The order of the low levels of Li₂H⁵⁺ (isosceles triangle with apex angle 120°, R = 2 bohr)

Two electrons move in the continuum around fixed nuclei: Li(1) and Li(2) are each a distance R from H, at an angle of 120°, where R = 2. In atomic units Ĥ = h₁ + h₂ + 1/r₁₂, with h = −∇²/2 − 3/r_Li(1) − 1/r_H − 3/r_Li(2). Energies omit the nuclear repulsion, 2·3/2 + 9/3.464 ≈ 5.598. The point group is C2v, with Li(1) at (0, 1.73, −0.14), H at (0, 0, 0.86) and Li(2) at (0, −1.73, −0.14). Levels are numbered 1¹A₁, 2¹A₁, … in each sector. How much of their order can be proved?

Bounds are rounded outwards (lower ones down, upper ones up). Gaps come from the printed numbers.

The states of h below −1.18 are counted by the eigenvalues above 1 of its Birman–Schwinger kernel. Expanding that in 1950 Sturmians, with a bound on the rest, shows that eigenvalue number 28 is at most 0.978, so there are only 27: 11×a₁ + 8×b₂ + 5×b₁ + 3×a₂. Gaussian orbitals |i⟩ approximate those, and 3×a₁ + 3×b₂ + b₁ + a₂ more allow for correlation. Bounds on their residuals prove h ≥ Σ eᵢ|i⟩⟨i| − 1.18(1 − P), where P projects on all 35. These are the main ones used below, with their radius about the centre of charge, their mean inverse distance from each kind of centre (which shows where they sit) and their e:

orbital | √⟨r²⟩ | ⟨1/r_Li(1)⟩ | ⟨1/r_H⟩ | e
1a₁ | 1.80 | 1.64 | 0.51 | −5.879
1b₂ | 1.81 | 1.65 | 0.51 | −5.872
2a₁ | 1.30 | 0.59 | 1.23 | −3.384
3a₁ | 1.87 | 0.54 | 0.61 | −2.636
1b₁ | 2.0 | 0.53 | 0.55 | −2.575
2b₂ | 2.0 | 0.61 | 0.65 | −2.422
4a₁ | 2.8 | 0.51 | 0.40 | −2.196

Without repulsion a configuration has its bare energy, the sum of its e. A state with an electron outside P is only known to lie above −5.879 − 1.18 = −7.059, a ceiling on every bound from these orbitals. Bazley's projection restores part of the repulsion: by Cauchy–Schwarz, 1/r₁₂ is at least the operator that is (Q r₁₂ Q)⁻¹ on a set Q of configurations and 0 elsewhere, so that replacement lowers every level. Here Q holds all 1225 products, and the true Ĥ in the same space gives upper bounds (26 s). Each gap is relative to the level's distance below the one-electron ion at −5.877.

level | leading configuration (uncertified) | its bare energy | lower | upper | gap
1¹A₁ | (1a₁)² 50% | −5.879 − 5.879 = −11.758 | −11.458 | −11.453 | 0.090%
1³B₂ | 1a₁ 1b₂ over 99% | −5.879 − 5.872 = −11.751 | −11.458 | −11.453 | 0.090%
2¹A₁ | (1b₂)² 48% | −5.872 − 5.872 = −11.744 | −10.202 | −10.026 | 4.2%
1¹B₂ | 1a₁ 1b₂ 96% | −5.879 − 5.872 = −11.751 | −10.202 | −10.026 | 4.2%
1³A₁ | 1a₁ 2a₁ 97% | −5.879 − 3.384 = −9.263 | −8.764 | −8.754 | 0.35%
2³B₂ | 1b₂ 2a₁ 97% | −5.872 − 3.384 = −9.256 | −8.755 | −8.745 | 0.35%
3¹A₁ | 1a₁ 2a₁ 94% | −5.879 − 3.384 = −9.263 | −8.727 | −8.702 | 0.88%
2¹B₂ | 1b₂ 2a₁ 94% | −5.872 − 3.384 = −9.256 | −8.725 | −8.702 | 0.81%
2³A₁ | 1a₁ 3a₁ 82% | −5.879 − 2.636 = −8.515 | −8.098 | −8.090 | 0.36%
3³B₂ | 1b₂ 3a₁ 82% | −5.872 − 2.636 = −8.508 | −8.090 | −8.082 | 0.36%
3¹B₂ | 1b₂ 3a₁ 79% | −5.872 − 2.636 = −8.508 | −8.086 | −8.077 | 0.41%
4¹A₁ | 1a₁ 3a₁ 80% | −5.879 − 2.636 = −8.515 | −8.086 | −8.076 | 0.45%
1³B₁ | 1a₁ 1b₁ 79% | −5.879 − 2.575 = −8.454 | −8.064 | −8.056 | 0.37%
1¹A₂ | 1b₂ 1b₁ 75% | −5.872 − 2.575 = −8.447 | −8.057 | −8.049 | 0.37%
1¹B₁ | 1a₁ 1b₁ 76% | −5.879 − 2.575 = −8.454 | −8.057 | −8.049 | 0.37%
1³A₂ | 1b₂ 1b₁ 78% | −5.872 − 2.575 = −8.447 | −8.056 | −8.049 | 0.32%
3³A₁ | 1a₁ 4a₁ 56% | −5.879 − 2.196 = −8.075 | −7.806 | −7.800 | 0.31%
4³B₂ | 1b₂ 4a₁ 49% | −5.872 − 2.196 = −8.068 | −7.806 | −7.797 | 0.47%
4¹B₂ | 1b₂ 4a₁ 55% | −5.872 − 2.196 = −8.068 | −7.804 | −7.798 | 0.31%
5¹A₁ | 1a₁ 4a₁ 56% | −5.879 − 2.196 = −8.075 | −7.803 | −7.797 | 0.31%
4³A₁ | 1b₂ 2b₂ 79% | −5.872 − 2.422 = −8.294 | −7.798 | −7.779 | 1.0%
5³B₂ | 1a₁ 2b₂ 72% | −5.879 − 2.422 = −8.301 | −7.797 | −7.781 | 0.84%

The same calculation puts every other level at −7.772 or above, so exactly 11·1 + 11·3 = 44 states lie lower, counting each level's spin and spatial degeneracy. The proved order is {1¹A₁, 1³B₂} < {2¹A₁, 1¹B₂} < {1³A₁, 2³B₂} < {3¹A₁, 2¹B₂} < {2³A₁, 3³B₂, 3¹B₂, 4¹A₁} < {1³B₁, 1¹A₂, 1¹B₁, 1³A₂} < {3³A₁, 4³B₂, 4¹B₂, 5¹A₁, 4³A₁, 5³B₂}, with chains of overlapping enclosures in braces. Within braces, 2³A₁ lies below 3¹B₂ and 4¹A₁; 3³A₁ lies below 4³A₁ and 5³B₂; 4¹B₂ lies below 5³B₂. Repulsion puts 4¹B₂ below 5³B₂, although 1b₂ 4a₁ starts 0.233 above 1a₁ 2b₂.

Separate Temple–Lehmann bounds with correlated Gaussians narrow 1¹A₁ to [−11.4537428, −11.4537309], 1³B₂ to [−11.45369241, −11.45368716], 2¹A₁ to [−10.041472, −10.041413] and 1¹B₂ to [−10.0415424, −10.0415264]. That sharpens the order to 1¹A₁ < 1³B₂ < 1¹B₂ < 2¹A₁ < {1³A₁, 2³B₂} < {3¹A₁, 2¹B₂} < {2³A₁, 3³B₂, 3¹B₂, 4¹A₁} < {1³B₁, 1¹A₂, 1¹B₁, 1³A₂} < {3³A₁, 4³B₂, 4¹B₂, 5¹A₁, 4³A₁, 5³B₂}. Within braces, 2³A₁ lies below 3¹B₂ and 4¹A₁; 3³A₁ lies below 4³A₁ and 5³B₂; 4¹B₂ lies below 5³B₂.

Where one configuration makes up at least half of both a triplet and a singlet of the same symmetry, the best of these enclosures test Hund's rule. The means are those of the pure configuration in each spin:

configuration | levels | ⟨r₁₂⟩ | ⟨1/r₁₂⟩ | singlet − triplet | lower level
1a₁ 1b₂ | 1³B₂, 1¹B₂ | 3.47, 0.734 | 0.294, 1.87 | [1.41214476, 1.41216601] | triplet
1a₁ 2a₁ | 1³A₁, 3¹A₁ | 2.14, 2.10 | 0.532, 0.599 | [0.027, 0.062] | triplet
1b₂ 2a₁ | 2³B₂, 2¹B₂ | 2.15, 2.10 | 0.534, 0.593 | [0.020, 0.053] | triplet
1a₁ 3a₁ | 2³A₁, 4¹A₁ | 2.42, 2.36 | 0.507, 0.555 | [0.004, 0.022] | triplet
1b₂ 3a₁ | 3³B₂, 3¹B₂ | 2.40, 2.38 | 0.509, 0.551 | [−0.004, 0.013] | undecided
1a₁ 1b₁ | 1³B₁, 1¹B₁ | 2.50, 2.44 | 0.498, 0.544 | [−0.001, 0.015] | undecided
1b₂ 1b₁ | 1³A₂, 1¹A₂ | 2.48, 2.46 | 0.500, 0.541 | [−0.008, 0.007] | undecided
1a₁ 4a₁ | 3³A₁, 5¹A₁ | 3.03, 3.00 | 0.439, 0.500 | [−0.003, 0.009] | undecided